Freezing one spin at a time: a lower bound for a 12-site piece of the square lattice in the Hubbard model

The sites, with one orbital each, lie on a square grid:

     1   2   3   4
 5   6       7   8
 9  10  11  12

The 14 nearest-neighbour bonds are 1–2–3–4, 5–6, 7–8, 9–10–11–12, 1–6, 3–7, 4–8, 5–9, 6–10 and 7–12. The Hamiltonian is H = −t Σ hᵢⱼ + U Σ nᵢ↑nᵢ↓, where hᵢⱼ = Σσ (c†ᵢσ cⱼσ + h.c.) hops along a bond. Here t = 1 and U = 4, so energies are in units of t.

We bound E₀, the lowest energy of this finite lattice model with 10 electrons, from below using only 12×12 matrices.

Bounds are rounded outwards (lower ones down, upper ones up), unless marked “about”. Gaps and percentages come from the printed numbers.

The one-electron levels are ±2.414, ±2.170, ±1.481, ±1, ±0.414 and ±0.311, so 10 free electrons close a shell below a gap of 0.103. Minimizing the one-body part and the interaction separately gives about −14.96. From above, the best determinant found, which breaks spin symmetry with |n↑ − n↓| up to 0.75, gives −7.895 and a Lanczos vector of spin 0 over 627,264 determinants gives E₀ ≤ −9.467, a correlation energy of 1.572.

Every multiplet has a state with five electrons of each spin. Write H = H↑ + H↓, where H↑ has the up spins' one-body terms and half of the interaction. The down electrons don't move in H↑ (a Falicov–Kimball model), so its minimum is found by freezing them on five sites, raising those by 2, and filling the lowest five levels. H↓ has the same minimum. There are 792 patterns, in 198 symmetry classes, and all were bounded in interval arithmetic in 0.01 s. These are the lowest eight and the highest two. A bond is cut if just one of its ends holds a frozen electron.

frozen on | equivalent patterns | bonds cut | moving electrons there | energy ≥
{1, 3, 5, 8, 9} | 4 | 9 | 0.66 | −5.1670
{2, 4, 5, 9, 11} | 4 | 8 | 0.60 | −5.1481
{2, 4, 5, 7, 9} | 4 | 9 | 0.64 | −5.1416
{2, 4, 7, 8, 9} | 4 | 7 | 0.62 | −5.1369
{1, 3, 6, 8, 9} | 4 | 10 | 0.75 | −5.1327
{2, 3, 5, 6, 8} | 4 | 8 | 0.68 | −5.1198
{1, 6, 8, 9, 11} | 4 | 9 | 0.68 | −5.1128
{4, 5, 6, 7, 9} | 4 | 8 | 0.67 | −5.1085
{1, 2, 3, 6, 11} | 4 | 6 | 1.03 | −4.4831
{1, 2, 3, 6, 7} | 4 | 5 | 1.04 | −4.4712

With {1, 3, 5, 8, 9} frozen, the filled levels are −1.991, −1.559, −1.073, −0.398 and −0.146, and the next is 0.560. Before rounding, the filled levels add up to the table's first energy, so E₀ ≥ 2×(−5.1670) = −10.3340. That closes 84% of the distance from −14.96 to the upper bound and leaves 55% of the correlation energy.

Nothing yet makes the frozen and the moving electrons share one density, as the two spins do at Sᶻ = 0 in any multiplet. Adding Σ wᵢ(nᵢ↑ − nᵢ↓) to H↑ and subtracting it from H↓ leaves H unchanged, and keeps the halves mirror images. A moving electron now pays wᵢ and a frozen one −wᵢ. The table gives mean densities per spin and site for the pattern above, each rounded on its own, and tuned values of w, with w₁ = 0.

equivalent sites | frozen | moving | trial state | w
1, 2, 11, 12 | 1/4 | 0.51 | 0.41 | 0
3, 6, 7, 10 | 1/4 | 0.48 | 0.40 | −0.01
4, 5, 8, 9 | 3/4 | 0.27 | 0.43 | −0.06

lowest patterns now | bonds cut | filled levels' sum ≥ | Σw over the pattern | energy ≥
{1, 3, 6, 8, 9} | 10 | −5.2491 | −0.14 | −5.1091
{1, 3, 6, 9, 11} | 10 | −5.1850 | −0.08 | −5.1050
{1, 6, 8, 9, 11} | 9 | −5.2328 | −0.13 | −5.1028
{2, 3, 8, 9, 11} | 9 | −5.2223 | −0.13 | −5.0923
{2, 3, 5, 6, 8} | 8 | −5.2319 | −0.14 | −5.0919
{2, 3, 6, 8, 11} | 10 | −5.1706 | −0.08 | −5.0906

So E₀ ≥ 2×(−5.1091) = −10.2182, and the gap shrinks by 13%, to 48% of the correlation energy. For other U and electron numbers N the same steps give:

U | N | a lowest pattern at w = 0 | bonds cut | E₀ ≥ | with tuned w | E₀ ≤ (determinant)
−4 | 10 | {2, 4, 6, 7, 11} | 12 | −27.915 | −27.875 | −25.573
0.5 | 10 | {1, 3, 6, 8, 9} | 10 | −14.101 | −14.058 | −13.907
2 | 10 | {1, 3, 6, 8, 9} | 10 | −12.121 | −12.017 | −10.953
8 | 10 | {2, 4, 5, 9, 11} | 8 | −8.750 | −8.470 | −5.472
16 | 10 | {1, 2, 4, 8, 11} | 6 | −7.835 | −7.558 | −4.777
4 | 4 | {1, 2} | 2 | −8.903 | −8.393 | −7.663
4 | 6 | {4, 5, 8} | 4 | −11.046 | −10.688 | −9.305
4 | 8 | {2, 4, 5, 8} | 6 | −11.446 | −11.210 | −9.172
4 | 12 | {2, 4, 6, 7, 9, 11} | 14 | −8.668 | −8.668 | −6.224
4 | 14 | {1, 2, 3, 6, 7, 9, 11} | 9 | −2.334 | −2.219 | 0.105
4 | 16 | {1, 2, 3, 5, 6, 7, 10, 11} | 6 | 4.554 | 4.790 | 6.828